A stack of six layers of electrons and holes

Fermions with the Coulomb interaction fill parallel planes, each with density 1/(πr_s²) and a neutralizing background in that plane, with no tunnelling. In Hartree units, we bound the ground-state energy per particle, ε, for d = 1, 2 and 4.

Layer | Height z | Charge | r_s | Flavours | Principal masses
1 | 0 | −1 | 2 | 4 | 1, 2
2 | d | −1 | 2 | 4 | 1
3 | 2d | 1 | 3 | 1 | 1
4 | 3d | 1 | 3 | 2 | 1
5 | 5d | 1 | 3 | 1 | 0.5, 4.5
6 | 6d | −1 | 3 | 2 | 1

Bounds on ε are rounded outwards (lower ones down, upper ones up). Gaps and the trial's gain come from the printed numbers.

A layer with ν flavours has kinetic energy at least t = 1/(ν m r_s²), and its Fermi sea has the exchange energy −8/(3π√ν r_s), with m the masses' geometric mean and exchange reduced by the ellipse. From above, each layer is independently a sea, a polarized sea or a crystal (a polarized determinant of Gaussians on a triangular lattice). Let x be its share of the particles.

Layer | Share x | t | Exchange | Best state | Kinetic | Potential
1 | 9/34 | 0.04419 | −0.211 | polarized | 0.1768 | −0.4212
2 | 9/34 | 0.06250 | −0.212 | polarized | 0.2500 | −0.4244
3 | 4/34 | 0.11111 | −0.283 | sea | 0.1111 | −0.2829
4 | 4/34 | 0.05556 | −0.200 | polarized | 0.1111 | −0.2829
5 | 4/34 | 0.07407 | −0.263 | sea | 0.0741 | −0.2630
6 | 4/34 | 0.05556 | −0.200 | polarized | 0.1111 | −0.2829
So Σxt = 0.06310 and ε ≤ −0.193.

From below (Onsager, Lieb–Narnhofer), smear each charge of layer i, and its background, over a ball of radius Rᵢ, and let zᵢⱼ be the layers' distances. By Newton's theorem that can only lower repulsion, and leaves attraction alone if Rᵢ + Rⱼ ≤ zᵢⱼ. The smeared energy is positive, once the self-energies 3x/(5R) are added. A sheet's potential is −2πn|z|, so unsmearing the backgrounds costs xᵢ⟨|zᵢⱼ + h − h′| − zᵢⱼ⟩/r_s,j² for each ordered pair of layers, h and h′ being heights in their balls. Within a layer that's 18xR/(35r_s²). For hollow shells 3/5 and 18/35 become 1/2 and 2/3.

d = 1 | 1 | 2 | 3 | 4 | 5 | 6
R | 1.59 | 0.59 | 0.41 | 1.41 | 0.5 | 0.5
R/r_s | 0.80 | 0.30 | 0.14 | 0.47 | 0.17 | 0.17
self-energy | 0.09989 | 0.26919 | 0.17217 | 0.05006 | 0.14118 | 0.14118
own background | 0.05411 | 0.02008 | 0.00276 | 0.00948 | 0.00336 | 0.00336
Opposite charges about touch for 1–3 (1.59 + 0.41 ≤ 2), 2–3 (0.59 + 0.41 ≤ 1), 1–4 (1.59 + 1.41 ≤ 3), 2–4 (0.59 + 1.41 ≤ 2) and 5–6 (0.5 + 0.5 ≤ 1). The overlap 1–2 (1.59 + 0.59 > 1) costs 0.00746 and 3–4 (0.41 + 1.41 > 1) costs 0.00065. So ε ≥ 0.06310 − 0.87367 − 0.09315 − 0.00811, which certifies −0.912.

d = 2 | 1 | 2 | 3 | 4 | 5 | 6
R | 2.03 | 1.13 | 0.87 | 2.77 | 1 | 1
R/r_s | 1.0 | 0.57 | 0.29 | 0.92 | 0.33 | 0.33
self-energy | 0.07824 | 0.14055 | 0.08114 | 0.02548 | 0.07059 | 0.07059
own background | 0.06909 | 0.03846 | 0.00585 | 0.01862 | 0.00672 | 0.00672
Opposite charges about touch for 2–3 (1.13 + 0.87 ≤ 2), 2–4 (1.13 + 2.77 ≤ 4) and 5–6 (1 + 1 ≤ 2). The overlap 1–2 (2.03 + 1.13 > 2) costs 0.00148 and 3–4 (0.87 + 2.77 > 2) costs 0.00123. So ε ≥ 0.06310 − 0.46659 − 0.14546 − 0.00271, which certifies −0.552.

d = 4 | 1 | 2 | 3 | 4 | 5 | 6
R | 2.16 | 1.91 | 2.09 | 3.19 | 2 | 2
R/r_s | 1.1 | 0.96 | 0.70 | 1.1 | 0.67 | 0.67
self-energy | 0.07353 | 0.08315 | 0.03377 | 0.02213 | 0.03529 | 0.03529
own background | 0.07351 | 0.06500 | 0.01405 | 0.02145 | 0.01345 | 0.01345
Opposite charges about touch for 2–3 (1.91 + 2.09 ≤ 4) and 5–6 (2 + 2 ≤ 4). The overlap 3–4 (2.09 + 3.19 > 4) costs 0.00006. The remaining overlap 1–2 costs less than 0.00001. So ε ≥ 0.06310 − 0.28316 − 0.20091 − 0.00007, which certifies −0.422.

ε ≥ | d = 1 | d = 2 | d = 4
equal shells | −0.999 (R = 0.5) | −0.560 (R = 1) | −0.434 (R = 2)
unequal shells | −0.804 | −0.517 | −0.428
unequal balls | −0.912 | −0.552 | −0.422
best gap/0.256, the trial's gain over Σxt | 239% | 127% | 89%